Cutting an acyclic C₁₄H₁₆ non-Kekulé diradical into fragments: lower bounds in the Hubbard model

The molecule is C₁₄H₁₆, with the SMILES [CH2]C(=C)C(=C)C(=C)C([CH2])=CC=CC=C. Its 14 carbons, numbered in that order, have one π orbital each, and the 13 bonds are 1–2–3, 4–5, 6–7, 8–9, 10–11–12–13–14, 2–4, 4–6, 6–8 and 8–10. The Hamiltonian is H = −t Σ hᵢⱼ + U Σ nᵢ↑nᵢ↓, where hᵢⱼ = Σσ (c†ᵢσ cⱼσ + h.c.) hops along a bond. Here t = 1 and U = 12, so energies are in units of t.

We bound E₀, the lowest energy of this finite lattice model with 14 π electrons, using interacting pieces of at most six atoms.

Bounds are rounded outwards (lower ones down, upper ones up). Gaps and percentages come from the printed numbers.

From above, the best determinant found, which breaks spin symmetry with |n↑ − n↓| up to 0.99, gives −2.148 and a matrix-product state of bond dimension 200 gives E₀ ≤ −2.896, with a hopping energy of −5.64. For a lower bound, put xᵢ = nᵢ − 1 and qᵢ = xᵢ²/2. Since Σxᵢ = 0, the on-site terms equal 12Σqᵢ. If H is cut into pieces, E₀ is at least the sum of their lowest eigenvalues, each taken over all electron numbers N and spins S (Anderson's bound).

Start with the bonds. Each term is shared equally among those of the 13 pieces that contain it. Like pieces share a row.

piece | how many | N, S | energy ≥
−h₁₂ + 12q₁ + 4q₂ | 5 | 2, 0 | −0.47214
−h₂₄ + 4(q₂ + q₄) | 3 | 2, 0 | −0.82843
−h₈,₁₀ + 4q₈ + 6q₁₀ | 1 | 2, 0 | −0.70157
−h₁₀,₁₁ + 6(q₁₀ + q₁₁) | 3 | 2, 0 | −0.60556
−h₁₃,₁₄ + 6q₁₃ + 12q₁₄ | 1 | 2, 0 | −0.42443

So E₀ ≥ −5×0.47214 − 3×0.82843 − 0.70157 − 3×0.60556 − 0.42443 = −7.78867. The pieces' ground states disagree: ⟨q₂⟩ is 0.026 in {1, 2} but 0.073 in {2, 4} (the symmetry-averaged trial state has 0.024). Moving a little of a term to the piece where it contributes the higher energy raises the sum.

The next table tunes the shares, then adds a free-electron piece that spans the whole graph (its minimum is −Σ|one-electron levels|), and then lets overlapping pieces trade terms Sᵢ·Sⱼ, xᵢxⱼ and longer hops that cancel in the sum. A piece that lies inside a larger one is dropped.

pieces | how many | atoms in each | equal | tuned | free piece | trades | gap/hopping energy | seconds
bonds | 13 | 2 | −7.789 | −7.397 | −7.397 | −7.397 | 80% | 1.8
stars (an atom and its neighbours) | 8 | 3–4 | −4.155 | −3.192 | −3.192 | −3.152 | 4.5% | 4.3
connected triples | 16 | 3 | −4.739 | −3.952 | −3.952 | −3.877 | 17% | 8.1
connected sets of four | 21 | 4 | −4.596 | −3.111 | −3.111 | −3.063 | 3.0% | 39
bonds with all their neighbours | 7 | 4–6 | −3.884 | −3.027 | −3.027 | −2.996 | 1.8% | 34

For the bonds with all their neighbours, the three steps remove 87%, 0% and 3% of the equal shares' gap.

Here is a whole certificate on the bonds with all their neighbours, with the shares from the column “tuned” rounded. A piece's slack is its mean in the trial state less its bound.

piece | copies | N, S | energy ≥ | slack
−(h₁₂ + h₂₃) − 0.78h₂₄ − 0.52h₄₅ − 0.25h₄₆ + 12(q₁ + q₃) + 11.94q₂ + 6.27q₄ + 6.08q₅ − 0.04q₆ | 1 | 5, 1/2 or 7, 1/2 | −0.794 | 0.012
−0.22h₂₄ − 0.48h₄₅ − 0.51h₄₆ − 0.5h₆₇ − 0.24h₆₈ + 0.06q₂ + 5.76q₄ + 5.92q₅ + 6.07q₆ + 6q₇ − 0.03q₈ | 1 | 5, 1/2 or 7, 1/2 | −0.439 | 0.014
−0.24h₄₆ − 0.5(h₆₇ + h₆₈) − 0.47h₈₉ − 0.27h₈,₁₀ − 0.03q₄ + 5.99q₆ + 6q₇ + 5.86q₈ + 5.59q₉ + 0.11q₁₀ | 1 | 6, 0 | −0.451 | 0.016
−0.26h₆₈ − 0.53h₈₉ − 0.55h₈,₁₀ − 0.25h₁₀,₁₁ − 0.02q₆ + 6.22q₈ + 6.41q₉ + 6.39q₁₀ + 0.11q₁₁ | 1 | 5, 1/2 | −0.366 | 0.023
−0.18h₈,₁₀ − 0.47h₁₀,₁₁ − 0.28h₁₁,₁₂ − 0.05q₈ + 5.17q₁₀ + 6.02q₁₁ + 0.36q₁₂ | 1 | 3, 1/2 or 5, 1/2 | −0.232 | 0.029
−0.28h₁₀,₁₁ − 0.46h₁₁,₁₂ − 0.17h₁₂,₁₃ + 0.33q₁₀ + 5.96q₁₁ + 4.89q₁₂ − 0.04q₁₃ | 1 | 4, 0 | −0.226 | 0.024
−0.26h₁₁,₁₂ − 0.83h₁₂,₁₃ − h₁₃,₁₄ − 0.09q₁₁ + 6.75q₁₂ + 12.04q₁₃ + 12q₁₄ | 1 | 4, 0 | −0.525 | 0.019

So E₀ ≥ −0.794 − 0.439 − 0.451 − 0.366 − 0.232 − 0.226 − 0.525 = −3.033. The slacks add up to 0.137, which is this certificate's gap, and 21% of that lies in the piece on {8, 10, 11, 12}. The best entry in the table of all the cuts gives −2.996 ≤ E₀ ≤ −2.896.